Making a bootstrap see the offset charge of a loop of three Josephson junctions

Superconducting islands 1 and 2 and the ground, 0, are joined by the junctions 1–0, 1–2 and 2–0. A junction of the default area, 1, has capacitance C and Josephson energy 0.25, in units of e²/2C. H = 4(n − g)ᵀc⁻¹(n − g) + V, where c is the capacitance matrix in units of C, nⱼ = −i ∂/∂φⱼ counts Cooper pairs, with no cut-off, the offset charges are g = (0.1, 0.5), and
  V = −0.25 cos φ₁ − 0.25 cos φ₂ − 0.25 cos(φ₁ − φ₂).
Bound the ground energy E₀.

Bounds, including those on the charging energy, ε and the shift, are rounded outwards (lower ones down, upper ones up). Gaps and percentages come from the printed numbers.

Here c = [2, −1; −1, 2], so the charging energy at g = 0 is (8n₁² + 8n₁n₂ + 8n₂²)/3. With the offsets it is (200n₁² + 200n₁n₂ + 200n₂² − 140n₁ − 220n₂ + 62)/75. With uⱼ = exp(iφⱼ), n − g has the same commutators as n, so squares alone can't prove more than the ground energy at g = 0. But charges are integers, which makes each of these products P nonnegative:
  n₁(n₁ − 1), n₂(n₂ − 1), (n₁ + n₂)(n₁ + n₂ − 1), (n₁ − n₂)(n₁ − n₂ + 1)

Subtracting
  1.4n₂(n₂ − 1) + 0.8(n₁ + n₂)(n₁ + n₂ − 1)
leaves the charging energy (140n₁² + 80n₁n₂ + 35n₂² − 80n₁ − 55n₂ + 62)/75, which is at least 0.5281 for all real n. Its offset can only raise the energy, so E₀ ≥ 0.5281 + min ε, where ε is the local energy of any exp F under (28n₁² + 16n₁n₂ + 7n₂²)/15 + V. Take
  F = 0.1 cos φ₁ + 0.4 cos φ₂ + 0.2 cos(φ₁ − φ₂)
  ∂₁F = −0.1 sin φ₁ − 0.2 sin(φ₁ − φ₂)
  ∂₂F = −0.4 sin φ₂ + 0.2 sin(φ₁ − φ₂)
  ε = (−108 − 87 cos φ₁ − 135 cos φ₂ + 14 cos 2φ₁ + 32 cos(φ₁ + φ₂) − 27 cos(φ₁ − φ₂) + 56 cos 2φ₂ + 40 cos(2φ₁ − φ₂) − 8 cos(φ₁ − 2φ₂) + 38 cos(2φ₁ − 2φ₂))/1500
A sum of squares proves ε ≥ −0.21, so E₀ ≥ 0.3181. On the charge states (−1, 1), (0, 0), (0, 1), (1, 0), (1, 1),
  H = [182/75, −0.125, −0.125, 0, 0; −0.125, 62/75, −0.125, −0.125, 0; −0.125, −0.125, 0.56, −0.125, −0.125; 0, −0.125, −0.125, 122/75, −0.125; 0, 0, −0.125, −0.125, 302/75],
and the vector (0.09, 0.44, 1, 0.16, 0.04) gives E₀ ≤ 0.4689.

Level L imposes ⟨O†O⟩ ≥ 0 on products of up to L of V's exponentials, or up to L − 1 and one charge, and ⟨O†PO⟩ ≥ 0 on products of up to L − 1. The duals are checked exactly. The gap is the distance to the best upper bound, relative to the shift E₀(g) − E₀(0) ≈ 0.498.

L | free moments | lower bound without P | with P | gap | seconds
1 | 20 | −0.08 | 0.33 | 0.26 | 0.03
2 | 98 | −0.0386 | 0.4590 | 0.0021 | 0.4
3 | 248 | −0.0383351 | 0.4600277 | 8.2×10⁻⁶ | 9

A trial state with all |nⱼ| ≤ 15 gives E₀ ≤ 0.4600318. At g = 0, the last bound without P and a similar trial state put E₀(0) in [−0.0383351, −0.0383345], so the shift lies in [0.4983622, 0.4983669]. At level 2 the heaviest term with P is about 1.2 O†PO, with P = n₂(n₂ − 1) and O ≈ 1 + 0.1u₁⁻¹, rounded to tenths and without any smaller terms.

kept at level 2 (selected cases) | lower bound | part of the full gain
no P | −0.0386 | 0%
only ⟨P⟩ ≥ 0 | 0.4057 | 89.3%
only single islands' P | 0.3815 | 84.4%
only P = n₁(n₁ − 1) | −0.0193 | 3.9%
only P = n₂(n₂ − 1) | 0.3788 | 83.9%
only P = (n₁ + n₂)(n₁ + n₂ − 1) | 0.2645 | 60.9%
everything | 0.4590 | 100%

The last optimum without P has ⟨n⟩ = g, and its least ⟨P⟩ is ⟨n₂(n₂ − 1)⟩ = −0.24, which no integer charge allows.

As the first offset varies:

g₁ | E₀, from level 2 and a trial state
0 | [0.48589, 0.48674]
0.2 | [0.4271, 0.4285]
0.3 | [0.4271, 0.4285]
0.4 | [0.4590, 0.4601]